OHe⁹⁺ at a bond length of 1.5, lowest π state: from a local energy fitted at a few configurations to a proof

An electron moves around two fixed nuclei on the z axis: A, of charge 8, at z = −0.75, and B, of charge 2, at z = 0.75. Its distances are a from A and b from B. E is the lowest level with angular momentum 1 about the z axis. In atomic units, without the constant Coulomb energy between A and B,
  H = −∇²/2 + V, with V = −8/a − 2/b.
A large variational calculation gives E ≈ −9.29001 (computed), and the continuum for this symmetry starts at 0. The task is to prove a lower bound without a basis set.

Use the prolate spheroidal coordinates λ = 2(a + b)/3 and μ = 2(a − b)/3, and let p = λ² − μ², so that λ ≥ 1, −1 ≤ μ ≤ 1 and V = 8μ/p − 40λ/(3p). The lowest state is unique and has no nodes beyond those that its symmetry forces, so it is χ times a function of λ and μ, where χ = x + iy. As ∇²χ = 0, ∇²(χf) = χΔf, where Δf = ∇²f + 2∇χ·∇f/χ. Then
  |∇λ|² = 16(λ² − 1)/(9p), |∇μ|² = 16(1 − μ²)/(9p), ∇λ·∇μ = 0, Δλ = 64λ/(9p), Δμ = −64μ/(9p).

The local energy of φ = χ exp(−S) is
  W = Hφ/φ = V + ΔS/2 − |∇S|²/2.
For any state ψ of this form, integration by parts gives ⟨ψ|H − W|ψ⟩ = ∫|∇ψ − ψ∇φ/φ|²/2 ≥ 0, so E ≥ inf W (Barta's inequality). Here S must be finite inside the region. It may have cusps, but no kink across a surface, which would add a delta function to W. It is easy to choose the coefficients that maximize the lowest W on a sample of configurations, but that proves nothing, since the optimum tends to push W down wherever it is not sampled. So minimize W numerically to find a counterexample, a simple configuration where W is lower, add it to the sample, and optimize again. The coefficients are rounded one at a time, optimizing the rest again. Rounding can lower W a little. The final bound is a round number just below inf W, and its gap to E comes from the printed numbers. Where W can diverge, the constraint is that its leading coefficient is not negative. Limits are for ε → 0⁺.

Take S = αλ + βμ + γ/(1.5 − μ) + δμ/λ + ηλμ, for which
  W = 16δμ(λ² − 1)/(9λ³p) − 64δμ/(9λp) + 8(4α − 15)λ/(9p) + 8(9 − 4β)μ/(9p) − 32γμ/(9p(1.5 − μ)²) + 16γ(1 − μ²)/(9p(1.5 − μ)³) − 8(λ² − 1)(−δμ/λ² + α + ημ)²/(9p) − 8(1 − μ²)(δ/λ + β + ηλ + γ/(1.5 − μ)²)²/(9p).
The last three terms of S were picked by scanning about 30 simple ones, with constants sized from the variational wave function. That scan already optimized S over all configurations, and proved E ≥ −9.317 with
  S = 3.082λ + 3.211μ − 1.07/(1.5 − μ) − 0.06μ/λ − 0.04λμ.
Here the coefficients are found again from a sample, and the known optimum's gap to E sets how finely to round, and when to stop.

Begin with a sample of typical configurations, drawn at random from the variational wave function and moved to the nearest points of a coarse grid:
  λ = 1.5, μ = −0.5 (0.75 from A): W ≈ −12 + 2.6667α + 0.88889β + 0.30556γ + 1.0206δ − (0.74536α + 0.16563δ − 0.37268η)² − (0.57735β + 0.14434γ + 0.3849δ + 0.86603η)²
  λ = 1.25, μ = −0.5 (0.56 from A): W ≈ −15.746 + 3.3862α + 1.3545β + 0.46561γ + 1.9721δ − (0.61721α + 0.19751δ − 0.30861η)² − (0.7127β + 0.17817γ + 0.57016δ + 0.89087η)²
  λ = 1.5, μ = −1 (on the axis, 0.38 from A): W ≈ −22.4 + 4.2667α + 2.8444β + 0.45511γ + 3.2658δ − (0.94281α + 0.41903δ − 0.94281η)²
  λ = 1.25, μ = −1 (on the axis, 0.19 from A): W ≈ −43.852 + 7.9012α + 6.321β + 1.0114γ + 9.2034δ − (0.94281α + 0.6034δ − 0.94281η)²
  λ = 1.25, μ = 0 (in the midplane): W ≈ −10.667 + 2.8444α + 0.33712γ − (0.56569α)² − (0.75425β + 0.33522γ + 0.6034δ + 0.94281η)²
  λ = 2, μ = −0.5 (1.1 from A): W ≈ −8.178 + 1.896α + 0.4741β + 0.163γ + 0.3852δ − (0.8433α + 0.1054δ − 0.4216η)² − (0.4216β + 0.1054γ + 0.2108δ + 0.8433η)²

Round 1. The best coefficients for the sample are about η = −3.3, δ = −4.67, γ = −2.17, β = 10.809 and α = 2.1984, and the lowest W in it is then −8.931. That is above the computed E, so W must be lower somewhere else.
A counterexample is λ = 1, μ = ε − 1 (at A), where
  εW → 16α/9 + 16β/9 + 64γ/225 + 32δ/9 − 32/3.
With these coefficients that is −4.8, so W → −∞. Add it to the sample.

Round 2. The best coefficients for the sample are about η = −0.2, δ = −0.227, γ = −2.6, β = 3.8113 and α = 3.059, and the lowest W in it is then −9.297.
A counterexample is λ = 1, μ = −0.97 (between A and B, 0.023 from A), where
  W ≈ −356.909 + 60.1617α + 58.3568β + 9.68326γ + 116.714δ − (0.942809β + 0.154536γ + 0.942809δ + 0.942809η)².
With these coefficients that is −9.908. Add it to the sample.

Round 3. The best coefficients for the sample are about η = −0.206, δ = −0.227, γ = −2.3, β = 3.774 and α = 3.0577, and the lowest W in it is then −9.300.
A counterexample is λ = 4, μ = −1 (on the axis, 2.3 from A), where
  W ≈ −4.089 + 0.9481α + 0.237β + 0.03793γ + 0.09074δ − (0.9428α + 0.05893δ − 0.9428η)².
With these coefficients that is −9.789. Add it to the sample.

Round 4. The best coefficients for the sample are about η = −0.092, δ = −0.11, γ = −2.5, β = 3.555 and α = 3.0733, and the lowest W in it is then −9.306.
A counterexample is λ = 1, μ = −0.9 (between A and B, 0.075 from A), where
  W ≈ −108.07 + 18.7135α + 16.8421β + 3.05258γ + 33.6842δ − (0.942809β + 0.163682γ + 0.942809δ + 0.942809η)².
With these coefficients that is −9.595. Add it to the sample.

Round 5. The best coefficients for the sample are about η = −0.091, δ = −0.11, γ = −1.5, β = 3.393 and α = 3.075, and the lowest W in it is then −9.309.
A counterexample is λ = 2, μ = −1 (on the axis, 0.75 from A), where
  W ≈ −11.556 + 2.3704α + 1.1852β + 0.18963γ + 0.96296δ − (0.94281α + 0.2357δ − 0.94281η)².
With these coefficients that is −9.391. Add it to the sample.

Round 6. The best coefficients for the sample are about η = −0.053, δ = −0.076, γ = −1.2, β = 3.2634 and α = 3.0806, and the lowest W in it is then −9.309.
A counterexample is λ = 1.7, μ = −1 (on the axis, 0.53 from A), where
  W ≈ −16.2257 + 3.19812α + 1.88125β + 0.300999γ + 1.85138δ − (0.942809α + 0.326232δ − 0.942809η)².
With these coefficients that is −9.319. Add it to the sample.

Round 7. The best coefficients for the sample are about η = −0.044, δ = −0.066, γ = −1.3, β = 3.2594 and α = 3.0815, and the lowest W in it is then −9.310.
A counterexample is λ = 1.4, μ = −0.7 (0.53 from A), where
  W ≈ −16.508 + 3.3862α + 1.6931β + 0.40774γ + 2.1226δ − (0.7619α + 0.27211δ − 0.53333η)² − (0.55533β + 0.11474γ + 0.39666δ + 0.77746η)².
With these coefficients that is −9.324. Add it to the sample.

Round 8. The best coefficients for the sample are about η = −0.044, δ = −0.067, γ = −1.06, β = 3.2215 and α = 3.0821, and the lowest W in it is then −9.311.
A counterexample is λ = 1.4, μ = −0.4 (0.75 from A), where
  W ≈ −12.148 + 2.7654α + 0.79012β + 0.33983γ + 0.99053δ − (0.68853α + 0.14052δ − 0.27541η)² − (0.64406β + 0.17841γ + 0.46004δ + 0.90169η)².
With these coefficients that is −9.316. Add it to the sample.

Round 9. The best coefficients for the sample are about η = −0.047, δ = −0.067, γ = −1.09, β = 3.23 and α = 3.079, and the lowest W in it is then −9.313.
A counterexample is λ = 1.34, μ = −0.5 (0.63 from A), where
  W ≈ −14.1477 + 3.08259α + 1.15022β + 0.395388γ + 1.52658δ − (0.67643α + 0.188358δ − 0.338215η)² − (0.656759β + 0.16419γ + 0.490118δ + 0.880057η)².
With these coefficients that is −9.3159. Add it to the sample.

Round 10. The best coefficients for the sample are about η = −0.04, δ = −0.066, γ = −1.09, β = 3.219 and α = 3.0874, and the lowest W in it is then −9.314.
No configuration is much lower now. With S = 3.0874λ + 3.219μ − 1.09/(1.5 − μ) − 0.066μ/λ − 0.04λμ, the inequality W ≥ −9.316, with its denominators cleared, was verified rigorously for all configurations by Bernstein subdivision. That proves E ≥ −9.316, which leaves a gap of 0.026 to the computed E. This bound is better than the −9.317 that the scan had already proved. Without rounding, the lowest W in the sample could reach −9.314 (computed). So no coefficients can give more than about that, and the rest of the gap needs more terms.